One biased qubit and three modes with anisotropic, quadrature and longitudinal coupling

With Pauli matrices X, Y, Z and untruncated oscillators a, b and c, in units of a's quantum,
H = 0.25X + 0.5Z + a†a + 1.5b†b + 2c†c + [(0.4X + 0.2iY)a† + h.c.] + [iYb† + h.c.] + Z(c + c†).
Bound the ground energy E from below, by sums of squares and by constraints on the ground state's moments.

Bounds are rounded outwards (lower ones down, upper ones up). Gaps and percentages come from the printed numbers, unless stated otherwise.

H is real. A Ritz state with up to 8 quanta gives E ≤ −1.43818319, which is S ≈ 0.879 below the uncoupled level at −0.559. Dropping the squares A†A with A = 0.4X + 0.2iY + a, 1.5A†A with A = (2/3)iY + b and 2A†A with A = 0.5Z + c leaves −41/30 + 0.25X + 0.66Z, so E ≥ −2.0725, a gap of 0.72 S.

Any other squares A†A may be dropped too, if what remains acts on the qubit alone. Letting A combine a, a†, b, b†, c, c† and qubit operators of the same symmetry gives −1.6945, closing 60% of that gap. Further terms in A, the best pair first, with the runners-up in brackets:
Xc and Xc†: −1.5369, 84% closed (in their place, the pair with Xb would reach about −1.5754 and that with iYc −1.5859).
Za and Za†: −1.4914, 92% closed (in their place, the pair with Zb would reach about −1.5061 and that with iYc −1.5181).
Zb and Zb†: −1.4629, 96% closed (in their place, the pair with iYc would reach about −1.4726 and that with Xb −1.4876).
iYc and iYc†: −1.4496, 98% closed (in their place, the pair with Xb would reach about −1.4579 and that with Zc −1.4604).

Pruned and rounded, such a certificate is H = R + Σ Qᵢⱼvᵢ†vⱼ, with Q positive semidefinite and given by its lower triangle:
v = (X, iY, Z, a, b, b†, c, Za, Za†, Xc, Xc†),
Q = [0.215; −0.25, 1.028; −0.087, 0.125, 0.038; 0, 0, 0, 0.002; −0.112, 0.736, 0.052, 0, 1.377; 0.112, −0.264, −0.052, 0, 0, 0.123; 0, 0, 0, 0, 0, 0, 0.002; 0.111, 0.206, −0.039, 0, 0.069, −0.087, 0, 0.947; −0.089, 0.194, 0.039, 0, 0.087, −0.069, 0, 0, 0.051; −0.051, −0.808, −0.023, 0, −0.039, 0.226, 0, −0.033, −0.113, 1.937; 0.051, −0.192, −0.023, 0, −0.226, 0.039, 0, −0.113, −0.033, 0, 0.061].
Expanding reproduces H's terms with oscillators, for example:
Xa: 0.206 + 0.194 = 0.4
iYa: −0.111 − 0.089 = −0.2
iYb: −0.736 − 0.264 = −1
Zc: 0.808 + 0.192 = 1
a†a: 0.002 + 0.947 + 0.051 = 1
b†b: 1.377 + 0.123 = 1.5
c†c: 0.002 + 1.937 + 0.061 = 2
a: −0.039 + 0.039 = 0
c: −0.051 + 0.051 = 0
Xb: −0.112 + 0.112 = 0
What remains is R = −1.516, so E ≥ −1.516. This short version closes 88% of the first gap.

Allowing every A that is linear in the oscillators is the same as minimizing ⟨H⟩ over moments of degree 2 with all ⟨A†A⟩ ≥ 0, and gives −1.4476. An eigenstate also has ⟨[H, O]⟩ = 0, which that optimum violates. Of the most violated cases, these four gain most, with shares from unrounded bounds:
[H, iYb] = 1 + Xb − 1.5iYb − 0.5Zb − 0.8(Zab + Za†b) + 2(Xbc + Xc†b) has the mean −0.041. Imposed alone, it closes 4.9% of what is left.
[H, Zc] = −1 − 0.5iYc − 2Zc + 0.4(Xac − Xa†c) − 0.8i(Yac + Ya†c) + 2(Xbc − Xb†c) has the mean 0.037. Imposed alone, it closes 3.5% of what is left.
[H, Xb] = Z − 1.5Xb + iYb − 0.4(Zab − Za†b) − 2(Zb² − Zb†b) + 2i(Ybc + Yc†b) has the mean −0.027. Imposed alone, it closes under 1% of what is left.
[H, Xa] = −0.4 + 0.2Z − Xa + iYa − 0.4(Za² − Za†a) − 2(Zab − Zb†a) + 2i(Yac + Yc†a) has the mean −0.013. Imposed alone, it closes under 1% of what is left.
A ground state has ⟨O†[H, O]⟩ ≥ 0 as well, since O cannot lower its energy. The cases that limit the fourth moments are
O = a²: ⟨0.8Xa†²a + 0.4iYa†²a + 2a†²a²⟩ ≤ 0.
O = ab: ⟨iYa†b†a + 0.4Xa†b†b + 0.2iYa†b†b + 2.5a†b†ab⟩ ≤ 0.
O = ac: ⟨Za†c†a + 0.4Xa†c†c + 0.2iYa†c†c + 3a†c†ac⟩ ≤ 0.
O = b²: ⟨2iYb†²b + 3b†²b²⟩ ≤ 0.
O = bc: ⟨Zb†c†b + iYb†c†c + 3.5b†c†bc⟩ ≤ 0.
O = c²: ⟨2Zc†²c + 4c†²c²⟩ ≤ 0.

In the table O runs over the products whose commutator fits the degree, and ⟨Oᵢ†[H, Oⱼ]⟩ is a positive matrix.
constraints | moments | lower bound | gap/S | time
degree 2: squares | 59 | −1.4476 | 0.011 | 10 ms
and [H, O] | 59 | −1.4442 | 0.0068 | 20 ms
and O†[H, O] | 59 | −1.4442 | 0.0068 | 30 ms
degree 4: squares alone | 429 | −1.4476 | 0.011 | 0.3 s
and O†[H, O] for O = a², ab, ac, b², bc, c² | 429 | −1.43835 | 1.9e-4 | 0.2 s
and [H, O] | 429 | −1.438247 | 7.3e-5 | 0.4 s
and O†[H, O] | 429 | −1.43818342 | 2.6e-7 | 0.6 s
Squares of degree 4 alone gain nothing, as their quartic terms cannot cancel. The solver's residuals are bounded with the ground state's ‖aᵏψ‖ ≤ 0.6ᵏ, ‖bᵏψ‖ ≤ (2/3)ᵏ and ‖cᵏψ‖ ≤ 0.5ᵏ, which follow from taking those powers for O. Maximizing ⟨H⟩ under the last row's constraints gives E ≤ −1.4381775 with no trial state.

With ⟨H⟩ held below the Ritz bound, the sixth row encloses these moments of the equal mixture of ground states:
moment | first row's optimum (uncertified) | proved
⟨X⟩ | −0.230 | [−0.2349, −0.2346]
⟨Z⟩ | −0.694 | [−0.7091, −0.7087]
⟨Xa⟩ | −0.170 | [−0.1684, −0.1682]
⟨iYa⟩ | 0.179 | [0.1731, 0.1733]
⟨iYb⟩ | 0.349 | [0.3324, 0.3327]
⟨Zc⟩ | −0.354 | [−0.3505, −0.3503]
⟨a²⟩ | 0.032 | [0.0326, 0.0328]
⟨a†a⟩ | 0.052 | [0.0478, 0.0480]
⟨b†b⟩ | 0.146 | [0.1336, 0.1339]